The anatomy of a DQG certificate for the heptatrienyl radical (C₇H₉), (11e, 11o)

The model geometry is planar C2v, with these bond lengths in Å: C1–C2, C6–C7 1.34; C2–C3, C5–C6 1.41; C3–C4, C4–C5 1.38; C1–H1, C7–H9 1.08; C1–H2, C7–H8 1.08; C2–H3, C6–H7 1.08; C3–H4, C5–H6 1.08; C4–H5 1.08. Angles: C5–C4–C3 124°, C2–C3–C4 124°, C1–C2–C3 124°, H4–C3–C4 119°, H3–C2–C3 117°, H1–C1–C2 121°, H2–C1–C2 122°. Dihedrals: C5–C4–C3–C2 180°, C1–C2–C3–C4 180°, H1–C1–C2–C3 0°. H is the Coulomb Hamiltonian of 11 electrons in the 11 natural orbitals of a ²A₂ CASSCF/6-31G solution, with 20 inner orbitals (10 a₁, 1 a₂, 1 b₁, 8 b₂) kept full. This finite model is defined by its integrals in double precision, and its lower bounds say nothing about the continuum.

Orbitals (C2v labels; main atomic weights):
1 (a₁): σ(C3–C4, C4–C5); C3/C5 2p 27%, C3/C5 2s 24%, C4 2s 20%
2 (b₂): σ(C–C, C–H); C3/C5 2s 28%, C4 2p 24%, H4/H6 1s 24%
3 (a₁): σ(C–C, C–H); C3/C5 2p 50%, H4/H6 1s 36%
4 (b₂): σ(C–C, C–H); C3/C5 2p 52%, C4 2p 26%
5 (b₁): π(C3–C4, C4–C5); C4 2p 50%, C3/C5 2p 46%
6 (a₂): nonbonding π; C3/C5 2p 81%, C1/C7 2p 18%
7 (b₁): π*(C3–C4, C4–C5); C4 2p 50%, C3/C5 2p 46%
8 (b₂): σ*(C–C, C–H); H4/H6 1s 42%, C3/C5 2s 32%
9 (a₁): σ*(C–C, C–H); C3/C5 2s 35%, H4/H6 1s 24%, C4 2s 18%
10 (a₁): σ*(C–C, C–H); C3/C5 2p 43%, H4/H6 1s 29%
11 (b₂): σ*(C3–C4, C4–C5); C3/C5 2p 44%, C4 2p 36%

The determinant Φ with occupations |22222100000⟩ and unpaired spins up lies at −270.1265 hartree. E is H's lowest doublet eigenvalue, in millihartree (mEh) from there, and −E will be called the correlation energy. Which spin and symmetry blocks of the D, Q and G conditions carry the lower bound, and which squares hold its slack?

Energy bounds are rounded outwards (lower ones down, upper ones up). The gaps and percentages that follow come from the printed numbers, except the channels' shares in Φ and Ψ, which are rounded to add up to 100%.

⟨H⟩ is linear in the one- and two-electron density matrices (the moments), so its minimum under conditions that every state obeys is a lower bound, here certified in interval arithmetic. The minimizing moments are called the optimum. With annihilators a, occupations n = a†a and their total N, ⟨B†B⟩ ≥ 0 for any linear combination B of monomials aa (D), a†a† (Q) or a†a (G). For aaa (T1) or a†aa (T2), the three-electron terms cancel in ⟨B†B + BB†⟩ ≥ 0. T2′ is ⟨B†B + CC†⟩ ≥ 0, where C is of type a†aa and B adds single annihilators to it. The moments are averaged over the doublet (Φ's and Ψ's below, too), and obey the sum rules ⟨S²⟩ = 3/4 and ⟨X(N − 11)⟩ = 0 for X = 1 or a†a. So the 11 electrons form 35/2 singlet and 75/2 triplet pairs, as do the 11 holes. The singlet operators are P(p,q) = (a_p↑a_q↓ + a_q↑a_p↓)/√2, P(p,p) = a_p↑a_p↓ and C(p,q) = (a†_p↑a_q↑ + a†_p↓a_q↓)/√2, and the triplets are represented by R(p,q) = a_p↑a_q↑ and M(p,q) = a†_p↑a_q↓. Each condition thus splits into a singlet and a triplet channel, which are matrices with a row for each operator.

Full CI (26,064 ²A₂ functions) gives a state Ψ with the leading weights |22222100000⟩ 0.905, |22221110000⟩ 0.035, |22220120000⟩ 0.013, |22211110001⟩ 0.0025, |12221110100⟩ 0.0022, |22112100011⟩ 0.0020 and occupations 1.986, 1.981, 1.979, 1.977, 1.922, 1.000, 0.078, 0.021, 0.020, 0.020, 0.016. Ψ proves E ≤ −127.045 and is numerically exact, so a lower bound's gap to that is its own slack. DQG gives E ≥ −155.3 in 0.9 s, a gap of 28.255 mEh, or 22% of the correlation energy.

The multipliers found write H − L = Σ w B†B, with L the bound and w ≥ 0 in mEh, up to the sum rules and the spin average. So in Φ the squares add up to −L = 155.3 mEh. These are the largest, with the leading terms of each normalized B (all such details are uncertified).
block | terms of B that annihilate Φ | its other terms | w | ⟨B†B⟩ in Φ | product
G singlet B₂ | 0.31 C(10,11) − 0.30 C(9,8) + 0.30 C(1,2) + … | −0.11 C(7,6) + 0.11 C(6,5) − 0.04 C(10,4) + 0.04 C(9,2) − 0.03 C(11,3) + … | 1961 | 0.017 | 33.3
G singlet A₁ | 0.31 C(4,11) + 0.30 C(5,7) − 0.28 C(2,11) + … | −0.13 C(3,3) + 0.11 C(7,5) + 0.11 C(5,5) + 0.09 C(1,1) − 0.08 C(6,6) + … | 1457 | 0.022 | 32.1
G singlet A₁ | 0.44 C(3,10) + 0.44 C(2,8) + 0.42 C(4,11) + … | 0.09 C(3,3) + 0.06 C(10,3) + 0.06 C(7,5) + 0.06 C(8,2) + 0.05 C(11,4) + … | 1033 | 0.016 | 16.5
G triplet A₁ | 0.52 M(1,9) − 0.46 M(4,11) − 0.44 M(2,8) + … | −0.08 M(6,6) + 0.07 M(7,5) + 0.05 M(8,2) − 0.05 M(9,1) + 0.05 M(10,3) + … | 662 | 0.018 | 11.9
That is 60% of the sum.

In Ψ they add up to the gap, and the bound would be exact if every B annihilated Ψ. These are the largest there.
block | terms of B that annihilate Φ | its other terms | w | ⟨B†B⟩ in Ψ | product
G singlet B₂ | 0.31 C(10,11) − 0.30 C(9,8) + 0.30 C(1,2) + … | −0.11 C(7,6) + 0.11 C(6,5) − 0.04 C(10,4) + 0.04 C(9,2) − 0.03 C(11,3) + … | 1961 | 0.00091 | 1.78
G singlet B₁ | 0.50 C(1,5) − 0.43 C(7,9) + 0.37 C(2,6) + … | 0.05 C(6,2) − 0.04 C(8,6) − 0.03 C(7,3) − 0.02 C(10,5) + 0.02 C(11,6) + … | 357 | 0.0048 | 1.71
G singlet A₁ | 0.31 C(4,11) + 0.30 C(5,7) − 0.28 C(2,11) + … | −0.13 C(3,3) + 0.11 C(7,5) + 0.11 C(5,5) + 0.09 C(1,1) − 0.08 C(6,6) + … | 1457 | 0.00099 | 1.44
G singlet A₂ | 0.48 C(6,9) − 0.43 C(2,7) + 0.40 C(1,6) + … | 0.05 C(6,1) + 0.05 C(9,6) − 0.02 C(7,4) − 0.02 C(8,5) − 0.02 C(7,2) + … | 292 | 0.0041 | 1.20
That is 22% of the sum.

Each channel's share of those two sums, over all its squares before rounding, and the bound without it:
channel | rows | in Φ | in Ψ | E ≥ without it | factor on the gap
D singlet | 66 | 5% | 5% | −160.5 | ×1.18
D triplet | 55 | < 1% | 7% | −157.2 | ×1.07
Q singlet | 66 | 7% | 7% | −162.2 | ×1.24
Q triplet | 55 | < 1% | 1% | −155.3 | ×1.00
G singlet | 121 | 69% | 57% | −1884 | ×62.2
G triplet | 121 | 19% | 23% | −179.3 | ×1.85

Without the G singlet, the optimum violates G, for example on orbitals 1 [σ(C3–C4, C4–C5)], 2 [σ(C–C, C–H)], 5 [π(C3–C4, C4–C5)], 6 [nonbonding π] and 7 [π*(C3–C4, C4–C5)]. Take B₁ = a†₁↑a₂↑, B₂ = a†₆↑a₅↑ and B₃ = a†₆↑a₇↑.
rounded mean of | Ψ | optimum
B₁†B₁ = (1−n₁↑)n₂↑ = n₂↑ − n₁↑n₂↑ | 0.007 | 0.314
B₂†B₂ = n₅↑(1−n₆↑) = n₅↑ − n₅↑n₆↑ | 0.487 | 0.267
B₃†B₃ = (1−n₆↑)n₇↑ = n₇↑ − n₆↑n₇↑ | 0.026 | 0.192
B₁†B₂ = a†₂↑a₁↑a†₆↑a₅↑ = a†₂↑a†₆↑a₅↑a₁↑ | 0.000 | −0.291
B₁†B₃ = a†₂↑a₁↑a†₆↑a₇↑ = a†₂↑a†₆↑a₇↑a₁↑ | 0.000 | 0.190
B₂†B₃ = (1 − n₆↑)a†₅↑a₇↑ | 0.042 | 0.259
For B = B₁ + B₂ − B₃, the last column gives ⟨B†B⟩ = 0.314 + 0.267 + 0.192 − 2×0.291 − 2×0.190 − 2×0.259 = −0.707, against 0.436 in Ψ.

Without the G triplet, the optimum violates G, for example on orbitals 5 [π(C3–C4, C4–C5)], 6 [nonbonding π] and 7 [π*(C3–C4, C4–C5)]. Take B₁ = a†₇↑a₅↓, B₂ = a†₆↑a₆↓ and B₃ = a†₅↑a₇↓.
rounded mean of | Ψ | optimum
B₁†B₁ = n₅↓(1−n₇↑) = n₅↓ − n₅↓n₇↑ | 0.949 | 0.957
B₂†B₂ = (1−n₆↑)n₆↓ = n₆↓ − n₆↑n₆↓ | 0.497 | 0.498
B₃†B₃ = (1−n₅↑)n₇↓ = n₇↓ − n₅↑n₇↓ | 0.027 | 0.030
B₁†B₂ = a†₅↓a₇↑a†₆↑a₆↓ = −a†₅↓a†₆↑a₇↑a₆↓ | −0.085 | −0.101
B₁†B₃ = a†₅↓a₇↑a†₅↑a₇↓ = −a†₅↑a†₅↓a₇↓a₇↑ | 0.112 | 0.168
B₂†B₃ = a†₆↓a₆↑a†₅↑a₇↓ = −a†₅↑a†₆↓a₇↓a₆↑ | −0.085 | −0.101
For B = B₁ − B₂ − 5B₃, the last column gives ⟨B†B⟩ = 0.957 + 0.498 + 25×0.030 + 2×0.101 − 10×0.168 − 10×0.101 = −0.283, against 0.321 in Ψ.

Without the Q singlet, the optimum violates Q, for example on orbitals 4 [σ(C–C, C–H)] and 6 [nonbonding π]. Take B₁ = a†₄↑a†₄↓ and B₂ = a†₆↑a†₆↓.
rounded mean of | Ψ | optimum
B₁†B₁ = (1−n₄↑)(1−n₄↓) = 1 − n₄↑ − n₄↓ + n₄↑n₄↓ | 0.003 | 0.003
B₂†B₂ = (1−n₆↑)(1−n₆↓) = 1 − n₆↑ − n₆↓ + n₆↑n₆↓ | 0.003 | −0.010
B₁†B₂ = a₄↓a₄↑a†₆↑a†₆↓ = a†₆↑a†₆↓a₄↓a₄↑ | 0.000 | −0.030
The last column's −0.010 for B₂ is already impossible, and the cross term makes it worse. For B = B₁ + B₂, ⟨B†B⟩ = 0.003 − 0.010 − 2×0.030 = −0.067, against 0.006 in Ψ.

Without the D singlet, the optimum violates D, for example on orbitals 6 [nonbonding π] and 10 [σ*(C–C, C–H)]. Take B₁ = a₆↓a₆↑ and B₂ = a₁₀↓a₁₀↑.
rounded mean of | Ψ | optimum
B₁†B₁ = n₆↑n₆↓ | 0.003 | 0.005
B₂†B₂ = n₁₀↑n₁₀↓ | 0.003 | 0.001
B₁†B₂ = a†₆↑a†₆↓a₁₀↓a₁₀↑ | 0.000 | −0.022
In the last column the cross term's size exceeds the Cauchy–Schwarz limit √(0.005×0.001) = 0.002. For B = B₁ + B₂, ⟨B†B⟩ = 0.005 + 0.001 − 2×0.022 = −0.038, against 0.006 in Ψ.

Without the D triplet, the optimum violates D, for example on orbitals 2, 3, 4 [σ(C–C, C–H)], 10 [σ*(C–C, C–H)] and 11 [σ*(C3–C4, C4–C5)]. Take B₁ = a₁₁↑a₂↑, B₂ = a₁₀↑a₃↑ and B₃ = a₁₁↑a₄↑.
rounded mean of | Ψ | optimum
B₁†B₁ = n₂↑n₁₁↑ | 0.0062 | 0.0056
B₂†B₂ = n₃↑n₁₀↑ | 0.0064 | 0.0051
B₃†B₃ = n₄↑n₁₁↑ | 0.0039 | 0.0019
B₁†B₂ = a†₂↑a†₁₁↑a₁₀↑a₃↑ | −0.0001 | 0.0007
B₁†B₃ = n₁₁↑a†₂↑a₄↑ | 0.0015 | 0.0026
B₂†B₃ = a†₃↑a†₁₀↑a₁₁↑a₄↑ | −0.0027 | −0.0033
For B = B₁ − B₂ − 2B₃, the last column gives ⟨B†B⟩ = 0.0056 + 0.0051 + 4×0.0019 − 2×0.0007 − 4×0.0026 − 4×0.0033 = −0.0067, against 0.0116 in Ψ.

Dropping a single symmetry block of G gives these lower bounds, and factors on the gap.
symmetry | rows | singlet | triplet
A₁ | 37 | −437 (×11.0) | −173.0 (×1.63)
A₂ | 24 | −160.1 (×1.17) | −155.4 (×1.00)
B₁ | 24 | −163.2 (×1.28) | −155.9 (×1.02)
B₂ | 36 | −890 (×27.0) | −166.5 (×1.40)

Adding three-index channels to DQG, one at a time:
added | rows | E ≥ | gap closed | seconds
T1 doublet | 440 | −138.35 | 60% | 2.0
T1 quartet | 165 | −150.1 | 18% | 1.0
T2′ doublet | 1342 | −128.087 | 96% | 15
T2′ quartet | 605 | −142.19 | 46% | 2.6
all four | 2552 | −128.083 | 96% | 24